The three lowest P° levels of four bosons on a centre of charge 6, by Lehmann's method

Four identical spinless bosons of unit mass and charge −1 move around a fixed charge Z = 6. In the continuum and in atomic units, H = Σᵢ(pᵢ²/2 − 6/rᵢ) + Σᵢ<ⱼ 1/rᵢⱼ. The sector P° has L = 1 and odd parity, with multiplets at E₁ ≤ E₂ ≤ …. Enclose E₁, E₂ and E₃.

Bounds and ranges are rounded outwards (lower ends down, upper ends up), with c and η rounded up. Gaps and the last table's ranges come from the printed numbers.

For a large nuclear charge Z, first-order perturbation theory gives:
order as Z → ∞ | configuration | energy | at Z = 6
1 | 1s³2p | −(13/8)Z² + 2.6546Z | −42.57
2 | 1s³3p | −(14/9)Z² + 2.2151Z | −42.71
3 | 1s³4p | −(49/32)Z² + 2.0651Z | −42.73
4 | 1s³5p | −(38/25)Z² + 1.9963Z | −42.74
At Z = 6 these estimates are out of order, so the labels needn't carry over.

Lehmann's method needs a proved count of the P° levels below some ρ. Bazley's inequality 1/r₁₂ ≥ P(P r₁₂ P)⁻¹P gives solvable Hamiltonians below H, where P projects on pairs from a set of hydrogenic and compact Slater-type orbitals. All omitted orbitals of each l are lowered to the first of them (marked ≥) and feel no repulsion, so the lowest state that uses one is infinitely degenerate, and caps every bound.
orbitals | states | cap (core + omitted orbitals) | E₁ ≥ | E₂ ≥ | E₃ ≥ | E₄ ≥
no repulsion | – | – | −58.5 | −56 | −55.125 | −54.72
1s, 2p–5p | 44 | S + ≥6p at −46.2175 | −46.9063 | −46.2356 | −46.2175 | −46.2175
1s, 2p–7p + 2 compact | 420 | S + ≥8p at −44.7283 | −45.6386 | −44.9664 | −44.7365 | −44.7283
1s, 2p–7p + 5 compact | 1632 | S + ≥8p at −44.2263 | −45.1148 | −44.4578 | −44.2317 | −44.2263
1s, 2p–7p + 9 compact | 4902 | S + ≥8p at −44.0541 | −44.9188 | −44.2782 | −44.0563 | −44.0541
1s, 2p–7p + 14 compact | 13184 | S + ≥8p at −43.9874 | −44.8362 | −44.2068 | −43.9876 | −43.9874
1s, 2p–9p + 25 compact | 94606 | S + ≥10p at −43.8367 | −44.7731 | −44.1556 | −43.9391 | −43.8387

From above, 500 Gaussians exp(−Σ aᵢⱼ rᵢ·rⱼ) times one component of a vector u, with u linear in the rᵢ, projected on P°, give E₁ ≤ −44.65168, E₂ ≤ −44.0437 and E₃ ≤ −43.8295. E₁ and E₂ are at least 0.49 apart; E₂ and E₃ are at least 0.10 apart; E₃ and E₄ aren't yet separated. So exactly two levels lie below ρ = −43.9391, and this method can't improve E₃ from below.

If (H − x)(H − ρ)/(H + c) is negative on a j-dimensional trial space, with H + c > 0, at least j levels lie between x and ρ. For normalized Ritz vectors ψᵢ with values Uᵢ, the inverse is needed only on Rᵢ = (H − Uᵢ)ψᵢ, and only from above (Goerisch). Split H into kinetic and potential energy, T + V. In this sector H ≥ −44.7731, so a dilation gives 0.88T + V ≥ −44.7731/0.88. Hence H + c ≥ 0.12(T + 4) for c = 51.36 ≥ 0.12 × 4 + 44.7731/0.88. Heat kernels then give a matrix η ≥ ⟨Rᵢ,(T + 4)⁻¹Rⱼ⟩. As (ρ + c)/0.12 ≤ 61.9, level i loses about 61.9ηᵢᵢ/(ρ − Uᵢ) while that is well below the spacings. Otherwise a higher vector's loss can drag down the levels beneath it. The proved bounds solve the whole 2×2 problem, in ball arithmetic.
25 Gaussians (3.9 s):
  U₁ = −44.5957, ‖R₁‖² = 268, η₁₁ = 0.0464, proved E₁ ≥ −50.63
  U₂ = −43.9886, ‖R₂‖² = 260, η₂₂ = 0.0532, proved E₂ ≥ −47.25
70 Gaussians (16 s):
  U₁ = −44.6462, ‖R₁‖² = 91.3, η₁₁ = 0.00461, proved E₁ ≥ −45.87
  U₂ = −44.0390, ‖R₂‖² = 91.5, η₂₂ = 0.00383, proved E₂ ≥ −44.979
200 Gaussians (89 s):
  U₁ = −44.6513, ‖R₁‖² = 28.6, loss ≈ 61.9 × 3.39×10⁻⁴/0.712 = 0.029, proved E₁ ≥ −44.6815
  U₂ = −44.0434, ‖R₂‖² = 28.9, loss ≈ 61.9 × 3.27×10⁻⁴/0.104 = 0.19, proved E₂ ≥ −44.231
500 Gaussians (540 s):
  U₁ = −44.65168, ‖R₁‖² = 8.99, loss ≈ 61.9 × 2.59×10⁻⁵/0.713 = 0.0022, proved E₁ ≥ −44.65393
  U₂ = −44.0437, ‖R₂‖² = 9.88, loss ≈ 61.9 × 2.18×10⁻⁵/0.105 = 0.013, proved E₂ ≥ −44.0566

Lower bounds with 500 Gaussians, and gaps relative to binding energies of about 1.10 and 0.492:
method | E₁ | E₂
comparison Hamiltonian | −44.7731 (11%) | −44.1556 (23%)
Lehmann without the weight 1/(H + c) | −138.4 (8500%) | −57.3 (2700%)
one vector, ρ = the next comparison level | −44.65480 (0.28%) | −44.0567 (2.6%)
one vector, ρ = the bound just proved for the level above | −44.65433 (0.24%) | −44.0567 (2.6%)
both vectors together | −44.65393 (0.20%) | −44.0566 (2.6%)
For E₁, moving ρ from −44.1556 to −43.9391 by including the higher vector narrows the gap by a factor of 1.4.

The P° continuum starts at the lowest S level of three bosons, which a separate calculation puts in [−43.5517, −43.5516]. The best enclosures follow, with each binding energy also written as 4.5/ν². The last two columns are the trial states', and uncertified.
i | Eᵢ | Eᵢ − E₁ | binding | ν | ⟨Σrᵢ⟩ | repulsion
1 | [−44.65393, −44.65168] | 0 | [1.0999, 1.1024] | [2.0203, 2.0227] | 2.58 | 11.84
2 | [−44.0566, −44.0437] | [0.595, 0.611] | [0.492, 0.505] | [2.985, 3.025] | 5.10 | 10.63
3 | [−43.9391, −43.8295] | [0.71, 0.83] | [0.27, 0.39] | [3.39, 4.09] | 8.62 | 10.21